Counting the levels of a Coulomb potential with a Gaussian core

In the continuum in three dimensions, H = −½∇² + V(r) in atomic units, with V(r) = −1/r + 2e^(−0.25r²). For E = −0.006, −0.01 and −0.024, limit the number N(ℓ) of levels below E with angular momentum ℓ, and the total Σ(2ℓ + 1)N(ℓ).

Limits and their constants are rounded outwards to the digits shown (lower ones down, upper ones up), before being turned into whole counts; bounds on q may have an extra margin. The tables' limits and the percentages come from the printed numbers.

In t = ln r, N(ℓ) counts the levels of −d²/dt² − q below −λ², where λ = ℓ + ½ and q = r²(E − V)/0.5. At E = −0.006, q = 2r − 0.012r² − 4r²e^(−0.25r²), which peaks at r ≈ 83 and vanishes at 0.535, 2.57 and 167. As q ≤ 83.34 ≤ 9.5², only ℓ ≤ 8 can count (Hardy). Each nodal interval needs its own share of ∫q₊^p dt, where q₊ = max(q, 0) (Bargmann for p = 1, otherwise Glaser–Martin–Grosse–Thirring):
∫q₊ dt ≈ 160.55, times 1/2, gives N ≤ 80.28/λ
∫q₊² dt ≈ 9232.2, times 3/16, gives N ≤ 1731.1/λ³
∫q₊⁴ dt ≈ 4.4091×10⁷, times 945/8192, gives N ≤ 5087000/λ⁷
Solvable wells in t, with y ∝ r^b, give both limits. Morse's c + A(2y − y²) has ⌈(√A − √(λ² − c))/|b| − ½⌉ levels. A negative count means none. Interval arithmetic proves:
(a) Aimed at ℓ = 0, y = r/83 allows q ≥ −6.18 + 89(2y − y²), so N ≥ ⌈8.933 − √(λ² + 6.18)⌉.
(b) Aimed at ℓ = 6, y = r/83 allows q ≤ 2.4 + 81(2y − y²), so N ≤ ⌈8.500 − √(λ² − 2.4)⌉ for λ² > 2.4.
(c) Aimed at ℓ = 0, y = r/90 allows q ≤ 91(2y − y²), so N ≤ ⌈9.040 − λ⌉.
The table has the three integral limits that depend on λ, which are to be rounded down, and the lettered ones, which are to be rounded up. Then come the range that all the limits prove, and the true N from a validated node count.
ℓ | p=1 | p=2 | p=4 | (a) | (b) | (c) | proved | N
0 | 160.6 | 13900 | 652000000 | 6.39 | none | 8.54 | 7–9 | 8
1 | 53.6 | 513 | 298000 | 6.02 | none | 7.54 | 7–8 | 7
2 | 32.2 | 111 | 8340 | 5.40 | 6.54 | 6.54 | 6–7 | 7
3 | 22.94 | 40.4 | 791 | 4.63 | 5.37 | 5.54 | 5–6 | 6
4 | 17.9 | 18.997 | 137 | 3.79 | 4.28 | 4.54 | 4–5 | 5
5 | 14.6 | 10.5 | 33.5 | 2.89 | 3.23 | 3.54 | 3–4 | 4
6 | 12.4 | 6.31 | 10.4 | 1.97 | 2.19 | 2.54 | 2–3 | 3
7 | 10.8 | 4.11 | 3.82 | 1.03 | 1.17 | 1.54 | 2 | 2
8 | 9.45 | 2.82 | 1.59 | 0.07 | 0.15 | 0.54 | 1 | 1
The total, 281, is bracketed by 7 + 21 + 30 + 35 + 36 + 33 + 26 + 30 + 17 = 235 and 9 + 24 + 35 + 42 + 45 + 44 + 39 + 30 + 17 = 285. For ℓ ≤ 8, Bargmann alone allows 1399, and all the integrals 1036. Numerically, as λ rises from ½, N drops at λ ≈ 0.76, 2.55, 3.63, 4.63, 5.63, 6.63, 7.63 and 8.63. These have Σλ ≈ 40.09 and Σλ³ ≈ 1721, which are 50% and 99% of their Lieb–Thirring limits, 80.28 and 1731.1.

At E = −0.01, q = 2r − 0.02r² − 4r²e^(−0.25r²), which peaks at r ≈ 50 and vanishes at 0.534, 2.58 and 100. As q ≤ 50.01 ≤ 7.5², only ℓ ≤ 6 can count. The integrals are about 93.906, 3306.7 and 5713200, so N ≤ 46.96/λ, 620.1/λ³ and 659100/λ⁷.
(a) Aimed at ℓ = 0, y = r/50 allows q ≥ −6.37 + 56(2y − y²), so N ≥ ⌈6.983 − √(λ² + 6.37)⌉.
(b) Aimed at ℓ = 0, y = r/50 allows q ≤ 50(2y − y²), so N ≤ ⌈6.572 − λ⌉.
ℓ | p=1 | p=2 | p=4 | (a) | (b) | proved | N
0 | 93.92 | 4970 | 84400000 | 4.41 | 6.08 | 5–7 | 6
1 | 31.4 | 184 | 38600 | 4.04 | 5.08 | 5–6 | 5
2 | 18.8 | 39.7 | 1080 | 3.43 | 4.08 | 4–5 | 4
3 | 13.5 | 14.5 | 103 | 2.66 | 3.08 | 3–4 | 4
4 | 10.5 | 6.81 | 17.7 | 1.82 | 2.08 | 2–3 | 3
5 | 8.54 | 3.73 | 4.33 | 0.93 | 1.08 | 1–2 | 2
6 | 7.23 | 2.26 | 1.35 | 0.01 | 0.08 | 1 | 1
The total, 131, is bracketed by 5 + 15 + 20 + 21 + 18 + 11 + 13 = 103 and 7 + 18 + 25 + 28 + 27 + 22 + 13 = 140.

At E = −0.024, q = 2r − 0.048r² − 4r²e^(−0.25r²), which peaks at r ≈ 21 and vanishes at 0.529, 2.63 and 41.7. As q ≤ 20.84 ≤ 5.5², only ℓ ≤ 4 can count. The integrals are about 35.664, 553.57 and 171330, so N ≤ 17.84/λ, 103.8/λ³ and 19770/λ⁷.
(a) Aimed at ℓ = 0, y = r/21 allows q ≥ −7.19 + 28(2y − y²), so N ≥ ⌈4.791 − √(λ² + 7.19)⌉.
(b) Aimed at ℓ = 0, y = r/21 allows q ≤ 21(2y − y²), so N ≤ ⌈4.083 − λ⌉.
ℓ | p=1 | p=2 | p=4 | (a) | (b) | proved | N
0 | 35.7 | 831 | 2540000 | 2.06 | 3.59 | 3–4 | 3
1 | 11.9 | 30.8 | 1160 | 1.71 | 2.59 | 2–3 | 3
2 | 7.14 | 6.65 | 32.4 | 1.12 | 1.59 | 2 | 2
3 | 5.10 | 2.43 | 3.08 | 0.38 | 0.59 | 1 | 1
4 | 3.97 | 1.14 | 0.53 | −0.45 | −0.41 | 0 | 0
The total, 29, is bracketed by 3 + 6 + 10 + 7 = 26 and 4 + 9 + 10 + 7 = 30.